The 5dπ level of NaLi¹³⁺ at R = 1.2 bohr

An electron in ℝ³ has H = −½Δ − 11/r_A − 3/r_B in atomic units, with A and B fixed 1.2 apart. In ξ = (r_A+r_B)/1.2 and η = (r_B−r_A)/1.2, 5dπ has axial angular momentum m = 1, 2 nodes in ξ and one node in η. We enclose the 5dπ eigenvalue E.

Bounds are rounded outwards (lower ones down, upper ones up). Gaps and percentages come from the printed numbers, unless stated otherwise.

At R = 0 the level is the 5d state of charge 14, at −98/25. 4pπ and 5dπ never cross, so at large R they end at −121/32 (n = 4 on A) and −121/50 (n = 5 on A), 5dπ with parabolic numbers n₁ = 2, n₂ = 1.

With E = −(25/18)p², 2r_Ar_B(H−E) splits into
X = −∂(ξ²−1)∂ + 1/(ξ²−1) + p²(ξ²−1) − 16.8ξ on ξ > 1 and Y = −∂(1−η²)∂ + 1/(1−η²) + p²(1−η²) − 9.6η on |η| < 1.
Let α be X's third eigenvalue, and β Y's second. Both grow with p, and they cancel at the p of 5dπ. So any p and λ with α ≥ λ ≥ −β prove E ≥ −(25/18)p², and the reverse inequalities prove the reverse.

For a lower bound take p = 1.63 and λ = −7.7, and put ν = 16.8/2p = 840/163 and x = 3.26(ξ−1). Expand in Laguerre functions, f = √x e^(−x/2) Σ cₖLₖ⁽¹⁾(x), whose squared norms go as the binomials C(k+1,1). X is the diagonal 6.52(k+1) − ν(ν−1) − 16.8, plus D†D with D = x d/dx + x/2 − 677/163, minus 1.63/(x+6.52). D†D is a sum of squares that link neighbouring k. The last term is −1/4 plus more squares, since f²x/(x+6.52) is the minimum of (f−d)² + xd²/6.52 over a second series d with coefficients dₖ. Dropping the squares that reach k ≥ 4 can only lower X + 7.7. It leaves a diagonal tail ≥ 1.84 and this form, exact in the proof and rounded here:
−24.23c₀² − 35.43c₁² − 33.58c₂² − 18.70c₃² + (3.653c₀ + 2c₁)² + 2(2.653c₁ + 3c₂)² + 3(1.653c₂ + 4c₃)² + 0.25(c₀ − d₀)² + 0.5(c₁ − d₁)² + 0.75(c₂ − d₂)² + (c₃ − d₃)² + 0.07669(d₀ − d₁)² + 0.2301(d₁ − d₂)² + 0.4601(d₂ − d₃)².
Gaussian elimination, here and below on the exact form, gives the pivots 0.327 (d₀), −10.8 (c₀), 0.789 (d₁), −12.3 (c₁), 1.38 (d₂), 13.3 (c₂), 1.30 (d₃), 0.579 (c₃). Each negative one counts an eigenvalue under λ, and with 2 negative pivots, α ≥ −7.7.

On series Σ (2l+1)uₗPₗ⁽¹⁾(η) of associated Legendre functions, Y − 7.7 has the form Σ C(l+1,2)[(2l+1)(l²+l−17.3)uₗ² + 9.6(l+2)(uₗ−uₗ₊₁)² + 2.6569(l+2)(l+3)(uₗ−uₗ₊₂)²/(2l+3)]. Dropping the squares that reach l ≥ 6 leaves a tail ≥ 24.7 and this symmetric 5×5 band matrix:
l | diagonal | to l+1 | to l+2 | pivot
1 | −10.72 | −28.8 | −6.377 | −10.7
2 | −2.727 | −115.2 | −22.77 | 74.6
3 | 240.1 | −288 | −53.14 | 115
4 | 1130 | −576 | – | 244
5 | 2725 | – | – | 558
With one negative pivot, β ≥ 7.7 and E ≥ −(25/18)(1.63)² ≥ −3.691.

For an upper bound keep every square, but set the coefficients with k ≥ 4 or l ≥ 6 to zero, which can only raise α and β. At p = 1.615, λ = −7.9 and ν = 1680/323, X + 7.9 gives
−24.54c₀² − 36.16c₁² − 34.86c₂² − 20.65c₃² + (3.701c₀ + 2c₁)² + 2(2.701c₁ + 3c₂)² + 3(1.701c₂ + 4c₃)² + 4(0.7012c₃)² + 0.25(c₀ − d₀)² + 0.5(c₁ − d₁)² + 0.75(c₂ − d₂)² + (c₃ − d₃)² + 0.07740(d₀ − d₁)² + 0.2322(d₁ − d₂)² + 0.4644(d₂ − d₃)² + 0.7740d₃²,
with pivots 0.327 (d₀), −10.8 (c₀), 0.792 (d₁), −12.4 (c₁), 1.38 (d₂), 13.2 (c₂), 2.07 (d₃), −1.47 (c₃), so α < −7.9. Y − 7.9 gives Σ C(l+1,2)[(2l+1)(l²+l−17.5)uₗ² + 9.6(l+2)(uₗ−uₗ₊₁)² + 2.608225(l+2)(l+3)(uₗ−uₗ₊₂)²/(2l+3)]:
l | diagonal | to l+1 | to l+2 | pivot
1 | −11.44 | −28.8 | −6.260 | −11.4
2 | −6.144 | −115.2 | −22.36 | 66.4
3 | 230.6 | −288 | −52.16 | 85.0
4 | 1211 | −576 | – | −12.2
5 | 3867 | – | – | 52842
With 2 negative pivots, β < 7.9 and E < −3.622.

Keeping N Laguerre and L Legendre terms, and tuning p, gives these bounds on E. The spreads are the distances between the two bounds on α, and on β, at the true p.
N | L | α spread | β spread | lower | upper | gap/(−E) | time
0 | 0 | – | – | −8.20 | none | – | 6 ms
4 | 3 | 0.09 | 3 | −4.09 | −3.54 | 15% | 7 ms
4 | 5 | 0.09 | 0.1 | −3.680 | −3.647 | 0.90% | 9 ms
5 | 7 | 0.0004 | 0.0002 | −3.661539 | −3.661441 | 0.0027% | 7 ms
6 | 9 | 1×10⁻⁵ | 8×10⁻⁸ | −3.6614919 | −3.6614895 | 6.6×10⁻⁵% | 9 ms
8 | 9 | 9×10⁻⁸ | 8×10⁻⁸ | −3.661491099 | −3.661491072 | 7.4×10⁻⁷% | 7 ms
The first row, with no squares, solves 12p + 8.4/p − 70.56/p² = 20.65. With long cuts but one whole group of squares omitted, the bound is −5.57 without 9.6(1−η) (52% too low), −5.14 without D†D (40% too low), −4.00 without p²(1−η²) (9.2% too low) and −3.675 without the differences of the dₖ (0.37% too low).

Uncertified, the eigenfunctions of X and Y for 5dπ have ⟨ξ⟩ = 2.580, ⟨ξ²⟩ = 9.307, ⟨η⟩ = 0.106 and ⟨η²⟩ = 0.270. So ⟨1/r_A⟩ = (5/3)(2.580 + 0.106)/(9.307 − 0.270) = 0.495, ⟨1/r_B⟩ = (5/3)(2.580 − 0.106)/(9.307 − 0.270) = 0.456. Their unrounded values give ⟨−½Δ⟩ = 3.16 and, by the virial theorem, dE/dR = 0.42.

Changing B's charge at R = 1.2, cuts that reach a gap of 0.01% before rounding give:
Z_B | p | N | L | E
0 | 1.3 | 5 | 7 | [−2.4201, −2.4199]
0.75 | 1.4 | 5 | 7 | [−2.7077, −2.7075]
1.5 | 1.5 | 5 | 7 | [−3.0100, −3.0098]
2.25 | 1.5 | 5 | 7 | [−3.3277, −3.3275]
3 | 1.6 | 5 | 7 | [−3.6616, −3.6614]
3.75 | 1.7 | 5 | 7 | [−4.0126, −4.0124]
4.5 | 1.8 | 5 | 7 | [−4.3818, −4.3816]